Density-matrix bounds for NPN⁻ as N1–P–N2 bends, (10e, 9o)

The model geometry is linear, with these bond lengths in Å: each P–N 1.52. From there the angle N1–P–N2 is set to θ = 90°, 105°, 120°, 135°, 150°, 165° and 180°. At each point H is the Coulomb Hamiltonian of 10 electrons in the 9 natural orbitals of a ¹A₁ CASSCF/cc-pVDZ solution, with 10 inner orbitals (5 a₁, 2 b₁, 3 b₂) kept full. This finite model is defined by its integrals in double precision, and its lower bounds say nothing about the continuum.

Orbitals at 165° (C2v labels; main atomic weights; outer means beyond the valence shells):
1 (a₁): σ(P–N); N 2p 51%, P 3s 30%
2 (a₁): in-plane π(P–N); P 3p 44%, N 2p 41%
3 (b₂): σ(P–N); N 2p 84%, P 3p 12%
4 (a₂): nonbonding π; N 2p 96%
5 (b₂): nonbonding; N 2p 89%
6 (a₁): in-plane π*(P–N); N 2p 57%, P 3p 35%
7 (b₁): π*(P–N); N 2p 54%, P 3p 44%
8 (a₁): σ*(P–N); N 2p 47%, P 3s 31%
9 (b₂): outer

E(θ) is H's lowest singlet eigenvalue, in millihartree (mEh) from −449.490 hartree. The correlation energy will mean its depth below the restricted Hartree–Fock solution of H that is reached from Φ, the closed-shell determinant of these orbitals with most weight in that state. How do the lower bounds hold up along this path, and do MP2 or coupled cluster fall below them?

Energy bounds are rounded outwards (lower ones down, upper ones up), and MP2, CCSD and CCSD(T) energies towards E. The bounds' gaps, and the percentages that follow, come from the printed numbers.

⟨H⟩ is linear in the one- and two-electron density matrices (the moments), so its minimum under conditions that every state obeys is a lower bound, here certified in interval arithmetic. The minimizing moments are called the optimum. With annihilators a, occupations n = a†a and their total N, ⟨B†B⟩ ≥ 0 for any linear combination B of monomials aa (D), a†a† (Q) or a†a (G). For aaa (T1) or a†aa (T2), the three-electron terms cancel in ⟨B†B + BB†⟩ ≥ 0. The moments are spin-invariant, and obey the sum rules ⟨X(N − 10)⟩ = ⟨XS_z⟩ = 0 for X = 1 or a†a.

Full CI gives the trial state Ψ (¹A₁), which is numerically exact, so the gaps below are the lower bounds' own slack.
θ | natural occupations | weight of Φ | correlation energy | E ≤
90° | 2.00 1.98 1.98 1.92 1.81 0.20 0.07 0.03 0.02 | 0.85 | 175 | −102.305
105° | 2.00 1.98 1.98 1.92 1.63 0.38 0.07 0.02 0.02 | 0.77 | 191 | −94.348
120° | 1.99 1.97 1.97 1.92 1.69 0.32 0.08 0.03 0.03 | 0.78 | 176 | −109.806
135° | 1.99 1.97 1.97 1.92 1.83 0.18 0.08 0.04 0.02 | 0.85 | 170 | −139.945
150° | 1.99 1.97 1.96 1.93 1.88 0.14 0.07 0.05 0.02 | 0.87 | 167 | −158.521
165° | 1.98 1.97 1.95 1.93 1.91 0.11 0.07 0.06 0.01 | 0.88 | 165 | −168.369
180° | 1.98 1.97 1.95 1.93 1.92 0.10 0.07 0.07 0.01 | 0.88 | 164 | −171.230

Lower bounds, with each gap as a share of the correlation energy:
θ | DQ | DQG | DQG+T1 | DQG+T1+T2
90° | −1211 (634%) | −123.1 (12%) | −113.12 (6.2%) | −103.859 (0.89%)
105° | −1232 (596%) | −119.0 (13%) | −106.50 (6.4%) | −95.770 (0.74%)
120° | −1399 (732%) | −138.8 (16%) | −123.87 (8.0%) | −111.547 (0.99%)
135° | −1536 (821%) | −164.9 (15%) | −152.73 (7.5%) | −141.478 (0.90%)
150° | −1622 (876%) | −180.6 (13%) | −170.48 (7.2%) | −159.913 (0.83%)
165° | −1659 (903%) | −187.92 (12%) | −179.41 (6.7%) | −169.675 (0.79%)
180° | −1653 (904%) | −189.55 (11%) | −181.80 (6.4%) | −172.516 (0.78%)
mean seconds | 0.3 | 0.6 | 1.5 | 9.6

Next is the DQG optimum, uncertified. An eigenvalue is the least value of a condition's mean square over B with coefficients of norm 1 (– if above −10⁻⁵).
θ | DQG gap | largest difference from Ψ's occupations | T1 eigenvalue | T2 eigenvalue | gap closed by T1
90° | 20.795 | 0.034 | −0.012 | −0.021 | 48%
105° | 24.652 | 0.048 | −0.014 | −0.030 | 51%
120° | 28.994 | 0.071 | −0.015 | −0.024 | 51%
135° | 24.955 | 0.052 | −0.013 | −0.019 | 49%
150° | 22.079 | 0.040 | −0.011 | −0.017 | 46%
165° | 19.551 | 0.028 | −0.010 | −0.018 | 44%
180° | 18.32 | 0.020 | −0.011 | −0.017 | 42%

At 105°, Ψ has the leading weights |222220000⟩ 0.769, |222202000⟩ 0.159, |222111100⟩ 0.020 (digits are occupations of that point's natural orbitals, in order). The DQG optimum violates T2, for example on orbitals 4 [nonbonding π], 5 [nonbonding] and 7 [π*(P–N)]. Take B₁ = a†₇↓a₇↑a₄↑ and B₂ = a†₅↓a₅↑a₄↑ (braces are anticommutators).
rounded mean of | Ψ | DQG
{B₁†, B₁} = n₄↑n₇↑(1−n₇↓) + (1−n₄↑)(1−n₇↑)n₇↓ = n₇↓ + n₄↑n₇↑ − n₄↑n₇↓ − n₇↑n₇↓ | 0.006 | 0.004
{B₂†, B₂} = n₄↑n₅↑(1−n₅↓) + (1−n₄↑)(1−n₅↑)n₅↓ | 0.006 | 0.000
{B₁†, B₂} = [n₄↑ + (1−n₄↑)]a†₅↓a†₇↑a₇↓a₅↑ = a†₅↓a†₇↑a₇↓a₅↑ | 0.003 | 0.008
In the last column B₂ has a mean square of about zero, which by Cauchy–Schwarz leaves no room for such a cross term. For B = B₁ − B₂, ⟨B†B + BB†⟩ = 0.004 + 0.000 − 2×0.008 = −0.012, against 0.006 in Ψ. Alone, this 2×2 block, the better of two tried, gives E ≥ −118.8, closing 0.8% of the gap.

At 120°, where the DQG gap is largest in mEh, Ψ has the leading weights |222220000⟩ 0.784, |222202000⟩ 0.120, |222111100⟩ 0.023. The DQG optimum violates T1, for example on orbitals 3 [in-plane π(P–N)], 6 [in-plane π*(P–N)] and 9 [σ*(P–N)]. For B = a₉↑a₆↑a₃↑, {B†, B} = n₃↑n₆↑n₉↑ + (1−n₃↑)(1−n₆↑)(1−n₉↑) = 1 − n₃↑ − n₆↑ − n₉↑ + n₃↑n₆↑ + n₃↑n₉↑ + n₆↑n₉↑ has the mean 0.001 in Ψ, but −0.005 in that optimum. Alone, this inequality gives E ≥ −138.4, closing 1.4% of the gap.

That optimum also violates T2, for example on orbitals 4 [nonbonding π], 7 [π*(P–N)] and 9 [σ*(P–N)]. For B = a†₉↑a₇↑a₄↑, {B†, B} = n₄↑n₇↑(1−n₉↑) + (1−n₄↑)(1−n₇↑)n₉↑ = n₉↑ + n₄↑n₇↑ − n₄↑n₉↑ − n₇↑n₉↑ has the mean 0.004 in Ψ, but −0.006 in that optimum. Alone, this inequality gives E ≥ −138.4, closing 1.4% of the gap.

At 165°, Ψ has the leading weights |222220000⟩ 0.879, |222111100⟩ 0.021, |222202000⟩ 0.017. The DQG optimum violates T2, for example on orbitals 2 [in-plane π(P–N)], 5 [nonbonding], 6 [in-plane π*(P–N)] and 9 [outer]. Take B₁ = a†₅↓a₉↑a₂↑ and B₂ = a†₉↓a₉↑a₆↑.
rounded mean of | Ψ | DQG
{B₁†, B₁} = n₂↑(1−n₅↓)n₉↑ + (1−n₂↑)n₅↓(1−n₉↑) = n₅↓ − n₂↑n₅↓ + n₂↑n₉↑ − n₅↓n₉↑ | 0.0112 | 0.0101
{B₂†, B₂} = n₆↑n₉↑(1−n₉↓) + (1−n₆↑)(1−n₉↑)n₉↓ | 0.0025 | −0.0007
{B₁†, B₂} = [n₉↑ + (1−n₉↑)]a†₂↑a†₉↓a₆↑a₅↓ = a†₂↑a†₉↓a₆↑a₅↓ | −0.0034 | −0.0048
The last column's −0.0007 for B₂ is already impossible, and the cross term makes it worse. For B = B₁ + 2B₂, ⟨B†B + BB†⟩ = 0.0101 − 4×0.0007 − 4×0.0048 = −0.0119, against 0.0076 in Ψ. Alone, this 2×2 block gives E ≥ −187.52, closing 2.0% of the gap.

That optimum also violates T1, for example on orbitals 2 [in-plane π(P–N)], 6 [in-plane π*(P–N)] and 9 [outer]. For B = a₉↑a₆↑a₂↑, {B†, B} = n₂↑n₆↑n₉↑ + (1−n₂↑)(1−n₆↑)(1−n₉↑) = 1 − n₂↑ − n₆↑ − n₉↑ + n₂↑n₆↑ + n₂↑n₉↑ + n₆↑n₉↑ has the mean 0.001 in Ψ, but −0.003 in that optimum. Alone, this inequality gives E ≥ −187.54, closing 1.9% of the gap.

MP2, CCSD (iterated from the CISD amplitudes) and CCSD(T) are floating-point values for the same H, on the restricted Hartree–Fock solution that Φ relaxes to. A value below a lower bound is marked with the first rung that shows it. A ? means that the printed bounds do not decide. Unmarked values lie above E.
θ | HOMO–LUMO gap (hartree) | MP2 | CCSD | CCSD(T)
90° | 0.44 | −109.9 < DQG+T1+T2 | −96.4 | −97.9
105° | 0.33 | −95.50 ? | −85.6 | −89.9
120° | 0.36 | −94.4 | −100.6 | −107.0
135° | 0.42 | −134.4 | −132.1 | −137.4
150° | 0.47 | −156.59 | −150.8 | −156.3
165° | 0.52 | −168.468 ? | −160.6 | −166.40
180° | 0.57 | −172.48 ? | −163.4 | −169.26
MP2 is below this H's exact energy at 90°, by at least −103.859 − (−109.9) = 6.041 mEh (3.5% of the correlation energy).

One point's lower bound and another's upper bound enclose E(105°) − E(180°), which the trial energies put at 76.882.
conditions | at least | at most | width over that
DQG | −119.0 − (−171.230) = 52.23 | −94.348 − (−189.55) = 95.202 | 56%
DQG+T1 | −106.50 − (−171.230) = 64.73 | −94.348 − (−181.80) = 87.452 | 30%
DQG+T1+T2 | −95.770 − (−171.230) = 75.46 | −94.348 − (−172.516) = 78.168 | 3.5%
DQG+T1+T2 proves that 180° is the lowest of these points in this orbital space, whereas DQG+T1 cannot rule out 165°.